Lower bounds from spin-reflection positivity for a 12-site piece of the triangular lattice in the attractive Hubbard model

The sites, with one orbital each, lie on a triangular grid:

 1   2
   3   4   5   6   7
         8       9
          10  11
            12

The 17 nearest-neighbour bonds are 1–2–…–7, 10–11–12, 1–3, 2–4, 4–8, 5–8, 6–9, 7–9, 8–10, 9–11 and 10–12. The Hamiltonian is H = −t Σ hᵢⱼ + U Σ nᵢ↑nᵢ↓, where hᵢⱼ = Σσ (c†ᵢσ cⱼσ + h.c.) hops along a bond. Here t = 1 and U = −2, so energies are in units of t.

E(N) is the lowest energy of this finite lattice model with N electrons. We certify E(6) and its even neighbours.

Bounds are rounded outwards (lower ones down, upper ones up), unless marked ≈. Differences and percentages come from the printed numbers, and errors marked < are rounded up.

Every multiplet of 6 electrons has a state with three of each spin. Its amplitudes form a 220×220 matrix W, indexed by the up and down occupations a and b. H acts as L(W) = TW + WT + D∘W, where T is the one-body operator for three spinless fermions, ∘ multiplies entries and D(a, b) = −2a·b. So D is minus a Gram matrix.

Replacing a Hermitian W by |W| can't raise that term and changes no other, so some lowest state has W₀ ⪰ 0 (Lieb). If W ≻ 0 and L(W) ⪰ eW, then E(6) tr(W₀W) = tr(W₀L(W)) ≥ e tr(W₀W). This matrix form of Barta's bound needs only 220×220 factorizations for 48,400 amplitudes. The one-electron levels are −2.9895, −2.4674, −1.8794, −1.5304, 0.2614, 0.3473, 0.5820, 1, 1.1951, 1.5321, 1.9488 and 2. W = 1 has L(W) = 2T − 6, so the lowest three give e ≈ 2×(−7.3363) − 6 = −20.6726. The best determinant found gives −16.32476 and a converged Lanczos vector −16.71496. Errors below are measured from the latter, as shares of the correlation energy between the two, 0.39020.

The matrix exp(−βT) is a number-projected BCS state, and multiplying its entries by exp(−gD), a Gutzwiller factor, keeps it positive. With tr W² = 1 and δ = 10⁻⁷ added to the diagonal, the largest e and the Rayleigh quotient bracket E(6) (a dash is below −100):

β | g = 0 | g = 0.05 | g = 0.1 | g = 0.2 | g = 0.3
0.3 | [−18.0, −13.0] | [−18.2, −12.5] | [−18.3, −12.1] | [−18.6, −11.2] | [−18.9, −10.4]
0.5 | [−17.26, −15.2] | [−17.40, −14.9] | [−17.54, −14.6] | [−17.9, −13.7] | [−18.2, −12.8]
0.7 | [−35, −16.03] | [−17.09, −15.96] | [−17.15, −15.80] | [−17.43, −15.2] | [−17.71, −14.4]
1.5 | [–, −16.27] | [−48, −16.45] | [−23.6, −16.54] | [−16.99, −16.48] | [−17.24, −16.07]
3 | [–, −16.28] | [−59, −16.48] | [−44, −16.60] | [−38, −16.616] | [−35, −16.29]
10 | [–, −16.29] | [–, −16.48] | [–, −16.616] | [–, −16.638] | [–, −16.33]

The best lower bound here, at β = 1.5 and g = 0.2, errs by 70%, and the best upper bound, at β = 10 and g = 0.2, by 20%. The latter state's own lower bound is worse than that of W = 1. Lanczos vectors grown from W = 1 needn't be positive, so δ is tuned for their lower bounds.

steps | least eigenvalue of W | δ | E(6) ≥ | error | E(6) ≤ | error
4 | −0.04 | 0.1 | −17.80 | 278% | −15.227 | 381%
8 | −0.01 | 0.1 | −17.23 | 132% | −16.553 | 42%
12 | −0.003 | 0.3 | −18.79 | 532% | −16.680 | 9.0%
16 | −0.002 | 0.01 | −17.22 | 129% | −16.7135 | 0.37%
24 | −2×10⁻⁵ | 3×10⁻⁴ | −16.730 | 3.9% | −16.71496 | <0.003%

After 64 Lanczos steps, W's eigenvalues begin 0.956, 0.143, 0.119, 0.106 and 0.095, and one of the 220 is below 10⁻⁷. With δ = 10⁻⁷ it proves −16.71498 ≤ E(6) ≤ −16.71496, in 0.1 s. Other sectors go the same way.

N | size of W | free electrons | E(N) ≥ | E(N) ≤ | E(N) − E(N − 2)
2 | 12 | −5.9790 | −6.3802 | −6.3801 | –
4 | 66 | −10.9138 | −11.9277 | −11.9276 | [−5.5476, −5.5474]
6 | 220 | −14.6726 | −16.7150 | −16.7149 | [−4.7874, −4.7872]
8 | 495 | −17.7334 | −20.9555 | −20.9554 | [−4.2406, −4.2404]
10 | 792 | −17.2106 | −22.3572 | −22.3571 | [−1.4018, −1.4016]

So at N = 6 the next pair costs 0.5466 to 0.5470 more than the last, against 0.6980 for free electrons.